Bounds on the magnetization curve of the spin-1 Heisenberg antiferromagnet on the pyrochlore lattice

Spins 1 sit on the infinite pyrochlore lattice (corner-sharing tetrahedra). Its 3D cell has four sites (A1 to A4), and A2(0,0,−1) is A2 shifted by (0,0,−1) cells. Each cell's twelve bonds are equivalent, with J = 1: A1–A2, A1–A2(0,0,−1), A1–A3, A1–A3(1,0,0), A1–A4, A1–A4(0,1,0), A2–A3, A2–A3(1,0,1), A2–A4, A2–A4(0,1,1), A3–A4, A3–A4(−1,1,0).
H = Σ J Sᵢ·Sⱼ − h Σ Sᶻᵢ counts each bond once, with ħ = 1. Bound the ground-state energy per site e at every h ≥ 0, and the field h* at which all spins become polarized.

Decimal bounds and ranges are rounded outwards (lower ends down, upper ends up). Gaps come from the rounded bounds.

Let c be the mean of ⟨S·S⟩ over the bonds, and m that of ⟨Sᶻ⟩. Then e = 3c − hm. A piece with total spin T has Tᶻ ≤ T, so any rising line under its levels, plotted against T, is an operator inequality in Tᶻ. Averaged over the piece's symmetry copies, it holds for these means in any state. S₁, S₂, … are a piece's spins as listed, and a sum of spins shares its letter with its quantum number.

The bond A1–A2 has levels −2, −1, 1 at T = 0, 1, 2, so c ≥ max[−2, 2m − 2, 4m − 3].
(a) On the tetrahedron {A1, A2, A3, A4}, T = S₁+S₂+S₃+S₄ gives S₁·S₂ + S₁·S₃ + S₁·S₄ + S₂·S₃ + S₂·S₄ + S₃·S₄ = (1/2)T(T+1) − 4. Its lowest level for each T is −4, −3, −1, 2, 6 at T = 0, 1, 2, 3, 4, and Tᶻ averages to 4m. So
  6c ≥ max[−4, 4m − 4, 8m − 5, 12m − 7, 16m − 10].

Minimizing e under these, with c ≤ 1 and |m| ≤ 1, gives a broken line:
h | optimal c | optimal m | e ≥
0 to 2 | −2/3 | 0 | −2
2 to 4 | −1/2 | 1/4 | −3/2 − (1/4)h
4 to 6 | −1/6 | 1/2 | −1/2 − (1/2)h
6 to 8 | 1/3 | 3/4 | 1 − (3/4)h
above 8 | 1 | 1 | 3 − h
As e is concave in h, and its slope is at least −1, only the corners need proof, each by a positive combination of the inequalities:
  h = 0: e = 3c ≥ −2
  h = 2: e = (3c − 2m) ≥ −2
  h = 4: e = (3c − 4m) ≥ −5/2
  h = 6: e = 3(c − 2m) ≥ −7/2
  h = 8: e = (3c − 8m) ≥ −5

Trial states give upper bounds. In the cone state the spins have azimuth 0° at A1, 0° at A2, 180° at A3, 180° at A4 in every cell, and one polar angle θ. So e ≤ −sin²θ + 3 cos²θ − h cos θ, which is least at cos θ = (1/8)h, up to 1.
State 1 has A1 and A2 down and the rest up: c = −1/3 and m = 0, so e ≤ −1.
State 2 has A1 down and the rest up: c = 0 and m = 1/2, so e ≤ −(1/2)h.
State 3 has all spins up: c = 1 and m = 1, so e ≤ 3 − h.

The pieces are added one at a time below. Gaps are relative to 1.000, the size of the trial energy at h = 0. The last column is what the inequalities allow once e is at most the trial energy, before that is rounded.
h | e ≥ from bonds | with (a) | e ≤ | gap | m over its saturated value
0 | −6.000 | −2.000 | −1.000 (state 1) | 100% | ≤ 0.38
2 | −6.000 | −2.000 | −1.250 (cone) | 75% | ≤ 0.57
4 | −6.000 | −2.500 | −2.000 (state 2) | 50% | ≤ 0.75
6 | −6.000 | −3.500 | −3.250 (cone) | 25% | 0.37 to 0.88

Above h = 8 the lower bound equals the polarized state's energy, so h* ≤ 8. The cone is lower than that state up to h = 8. So h* = 8 exactly.